The hyperfine ground state of a copper complex with 11 nuclei

A spin 1/2, S₁, has H = Σ A S₁·I (model values, MHz) with 1 × ⁶³Cu (I = 3/2, A = 60), 2 × ¹H (I = 1/2, A = 24), 4 × ¹H (I = 1/2, A = 12), 2 × ¹⁴N (I = 1, A = 5) and 2 × ³¹P (I = 1/2, A = −3). Bound the lowest energy E₀.

Bounds are rounded outwards (lower ones down, upper ones up), term by term in the sums for δ. Errors come from the printed bounds.

E₀ is at least the sum of the minima of H's parts, and for spins a ≤ b a dot product lies between −a(b+1) and ab. Nucleus by nucleus, E₀ ≥ −60×(1/2)×(3/2 + 1) − 2×24×(1/2)×(1/2 + 1) − 4×12×(1/2)×(1/2 + 1) − 2×5×(1/2)×(1 + 1) − 2×3×(1/2)×(1/2) = −158.5.

Call the groups' total spins S₂ to S₆. A star of bonds has no sign problem, so by Perron–Frobenius the ground state has each at its largest size, K = 3/2 for S₂, 2×1/2 = 1 for S₃, 4×1/2 = 2 for S₄, 2×1 = 2 for S₅ and 2×1/2 = 1 for S₆. Lieb–Mattis gives its total spin, S = |3/2 + 1 + 2 + 2 − 1 − 1/2| = 5. The collinear state gives E₀ ≤ −(1/2)×(60×3/2 + 24×1 + 12×2 + 5×2 + 3×1) = −75.5, and group by group E₀ ≥ −60×(1/2)×(3/2 + 1) − 24×(1/2)×(1 + 1) − 12×(1/2)×(2 + 1) − 5×(1/2)×(2 + 1) − 3×(1/2)×1 = −126.

Slice the couplings into nested layers, each with one coupling to a sum of spins S(…):
  36 S₁·S₂ ≥ −36×(1/2)×(3/2 + 1) = −45
  12 S₁·S(2,3) ≥ −12×(1/2)×(5/2 + 1) = −21
  7 S₁·S(2,3,4) ≥ −7×(1/2)×(9/2 + 1) = −19.25
  5 S₁·S(2,3,4,5) ≥ −5×(1/2)×(13/2 + 1) = −18.75
  −3 S₁·S₆ ≥ −3×(1/2)×1 = −1.5
So E₀ ≥ −105.5.

The negative couplings give at least −1.5, and the positive ones can be treated better. For spin 1/2 and A > 0 the ground state has every group up and the central spin down, mixed with single flip-flops. Its energy is −ΣAK/2 − δ, where the secular equation reads δ = Σ A²K/(2ΣAK + 2δ − A). Here 2ΣAK = 296 and A²K = 60²×3/2 = 5400, 24²×1 = 576, 12²×2 = 288, 5²×2 = 50. The right side falls with δ, so upper and lower bounds alternate, starting from half the largest A:
  δ ≤ 30 gives δ ≥ 5400/296 + 576/332 + 288/344 + 50/351 ≥ 18.24 + 1.73 + 0.83 + 0.14 = 20.94
  δ ≥ 20.94 gives δ ≤ 5400/277.88 + 576/313.88 + 288/325.88 + 50/332.88 ≤ 19.44 + 1.84 + 0.89 + 0.16 = 22.33
  δ ≤ 22.33 gives δ ≥ 5400/280.66 + 576/316.66 + 288/328.66 + 50/335.66 ≥ 19.24 + 1.818 + 0.876 + 0.148 = 22.082
  δ ≥ 22.082 gives δ ≤ 5400/280.164 + 576/316.164 + 288/328.164 + 50/335.164 ≤ 19.275 + 1.822 + 0.878 + 0.15 = 22.125
So E₀ ≥ −1.5 − (296/4 + 22.125) = −97.625.

From above, couple spins of sizes a and b to c (a ⊗ b → c), step by step. In a coupled state Sᵢ acts as gᵢS(X) (projection theorem), with g = 1 at first. Joining X to Y adds the energy G times the product S(X)·S(Y), where G = Σ A gᵢgⱼ over the bonds between them:
  Align S(2,3) to 5/2: g = 2/5 for spin 1 and 3/5 for spin 3/2.
  Align S(4,5) to 4: g = 1/2.
  S₁ with S(2,3), 1/2 ⊗ 5/2 → 2: product (6 − 0.75 − 8.75)/2 = −1.75, G = 60×(3/5) + 24×(2/5) = 45.6, energy −79.8; g scales by (0.75 − 1.75)/6 = −1/6 and 7/6.
  S(1,2,3) with S(4,5), 2 ⊗ 4 → 6: product (42 − 6 − 20)/2 = 8, G = 12×(−1/6)×(1/2) + 5×(−1/6)×(1/2) = −17/12, energy −34/3; g scales by (6 + 8)/42 = 1/3 and 2/3.
  S(1…5) with S₆, 6 ⊗ 1 → 5: product (30 − 42 − 2)/2 = −7, G = −3×(−1/18) = 1/6, energy −7/6.
So E₀ ≤ −79.8 − 34/3 − 7/6 = −92.3, with S = 5.

Diagonalizing 48 states certifies −97.426 ≤ E₀ ≤ −97.425 MHz. Measured from the upper end, and relative to the 21.925 that it gains below the collinear state, the errors are 279% for nuclei, 130% for groups, 37% for layers, 0.91% for δ and 23% for the coupled state. At total Sᶻ = 5, ⟨Sᶻ⟩ ≈ −0.355 for S₁, 1.329 for S₂, 0.955 for S₃, 1.937 for S₄, 1.963 for S₅ and −0.829 for S₆.